A particle in a floor plan of 15 rectangles

· · A B · · ·
· C D E F G H
· I J K L · ·
M N O · · · ·

The columns are 2, 2, 3, 3, 4, 1 and 2 wide, and the rows, from the top, 2, 3, 1 and 2 high. Bound the lowest eigenvalue λ of the continuum −∇² in the lettered region, with ψ = 0 on its walls. Is the five-point finite-difference eigenvalue a bound here?

Bounds are rounded outwards (lower ones down, upper ones up). Gaps and percentages come from the printed bounds.

Enlarging the region lowers λ, so the enclosing 17×8 box gives λ ≥ π²(1/289 + 1/64) ≥ 0.1883. Rounding it into a disc of the same area 83 also lowers it (Faber–Krahn), so λ ≥ 2.4048²π/83 ≥ 0.2188. Along a wall-to-wall chord of length ℓ, the kinetic energy is at least π²/ℓ² per unit probability. Summed over the axis-parallel chords through a point, 1/ℓ² is 1/225 + 1/64 = 289/14400 in D; 1/144 + 1/64 = 13/576 in J; 1/225 + 1/36 = 29/900 in C and E; 1/144 + 1/36 = 5/144 in I and K; 1/64 + 1/49 = 113/3136 in O; 1/64 + 1/36 = 25/576 in A; and no less in B, F, G, H, L, M and N. So λ ≥ 289π²/14400 ≥ 0.1980.

The inscribed 6×6 rectangle ABDEJK gives λ ≤ π²/18 ≤ 0.5484. A better trial state mixes the normalized ground states of three rectangles, each extended by zero: u₁ on ABDEJK (6×6, level 0.5484), u₂ on CDIJNO (5×6, level 0.6690) and u₃ on CDEFIJKL (12×4, level 0.6854). Where they overlap, (∫uᵢuⱼ, ∫∇uᵢ·∇uⱼ) is (0.240, −0.0386) for u₁u₂; (0.664, 0.228) for u₁u₃; (0.389, 0.134) for u₂u₃. These are rounded to the safe side, and ψ = 10u₁ + 7u₂ + 3u₃ has ∫ψ² ≥ 247.778 and ∫|∇ψ|² ≤ 107.6936, so λ ≤ 0.4347.

Hersch's method gives each shared edge its own number p, and adds p∫ψ² over that edge to the energy on one side and −p∫ψ² on the other, which changes nothing in total. Each rectangle then separates into intervals with these Robin coefficients at their ends (∞ at walls), and λ is at least the lowest rectangle's level. The table gives each interval's two coefficients and its ground state, with rounded constants and coordinates measured within the rectangle, and adds up the exact levels, each rounded down.

rectangle | x ends: ground state | y ends: ground state | level ≥
A | (∞, 0.03): sin(0.542x) | (−0.46, ∞): sin(0.243(2−y)) | 0.293 + 0.059 = 0.352
B | (−0.03, ∞): sin(0.504(3−x)) | (−0.43, ∞): sin(0.320(2−y)) | 0.253 + 0.102 = 0.355
C | (∞, −0.5): x | (0.15, ∞): sin(0.605(3−y)) | 0.365
D | (0.5, 0.11): cos(0.393x − 0.91) | (0.26, 0.46): cos(0.444y − 0.53) | 0.154 + 0.197 = 0.351
E | (−0.11, 0.54): sin(0.241(3−x) + 0.42) | (0.76, 0.43): cos(0.541y − 0.95) | 0.058 + 0.292 = 0.350
F | (−0.54, 0.87): sinh(0.537(4−x) + 0.72) | (0.91, ∞): sin(0.806(3−y)) | −0.288 + 0.649 = 0.361
G | (−0.87, 0.91): sinh(0.862(1−x) + 1.8) | (∞, ∞): sin(πy/3) | −0.743 + 1.096 = 0.353
H | (−0.91, ∞): sinh(0.852(2−x)) | (∞, ∞): sin(πy/3) | −0.726 + 1.096 = 0.370
I | (∞, −0.28): sin(0.550x) | (0.25, −0.15): cos(0.246y − 0.79) | 0.302 + 0.060 = 0.362
J | (0.28, 0.53): cos(0.465x − 0.54) | (0.57, −0.26): cos(0.383y − 0.98) | 0.215 + 0.146 = 0.361
K | (−0.53, 0.11): cosh(0.556(3−x) + 0.20) | (∞, −0.76): sin(0.828y) | −0.310 + 0.686 = 0.376
L | (−0.11, ∞): sin(0.307(4−x)) | (∞, −0.91): sin(0.515y) | 0.093 + 0.265 = 0.358
M | (∞, −1.46): sinh(1.45x) | (∞, ∞): sin(πy/2) | −2.107 + 2.467 = 0.360
N | (1.46, −0.36): sin(0.119x + 0.081) | (∞, −0.25): sin(0.583y) | 0.014 + 0.339 = 0.353
O | (0.36, ∞): sin(0.685(3−x)) | (∞, −0.57): sinh(0.329y) | 0.469 − 0.108 = 0.361

Hence λ ≥ 0.350, set by E. Subdividing tightens this. Each row below uses the optimal p on its grid for the lower bound, and Rayleigh–Ritz with piecewise biquadratic functions for the upper one. Graded parts grow as 1:3:5:… from both ends.

parts per side | numbers p | functions | lower | upper | gap/upper | time
1 | 19 | 39 | 0.354 | 0.392 | 9.7% | 8 ms
2 equal | 98 | 197 | 0.367 | 0.388 | 5.4% | 20 ms
4 equal | 436 | 873 | 0.3764 | 0.3857 | 2.4% | 50 ms
8 equal | 1832 | 3665 | 0.3808 | 0.3850 | 1.1% | 0.2 s
8 graded | 1832 | 3665 | 0.3824 | 0.3847 | 0.60% | 0.2 s
16 graded | 7504 | 15009 | 0.38393 | 0.38454 | 0.16% | 0.9 s

The certificate's 0.350 closes 79% of the gap between Faber–Krahn's 0.2188 and the upper bound 0.38454.

On a box, the five-point Laplacian always underestimates λ. On this region it gives, in floating point:

spacing | inner points | eigenvalue | verdict
1/2 | 283 | 0.39078 | too high
1/3 | 673 | 0.38842 | too high
1/4 | 1229 | 0.38727 | too high
1/6 | 2839 | 0.38619 | too high
1/8 | 5113 | 0.38568 | too high
1/12 | 11653 | 0.38521 | too high

So it is not a lower bound here.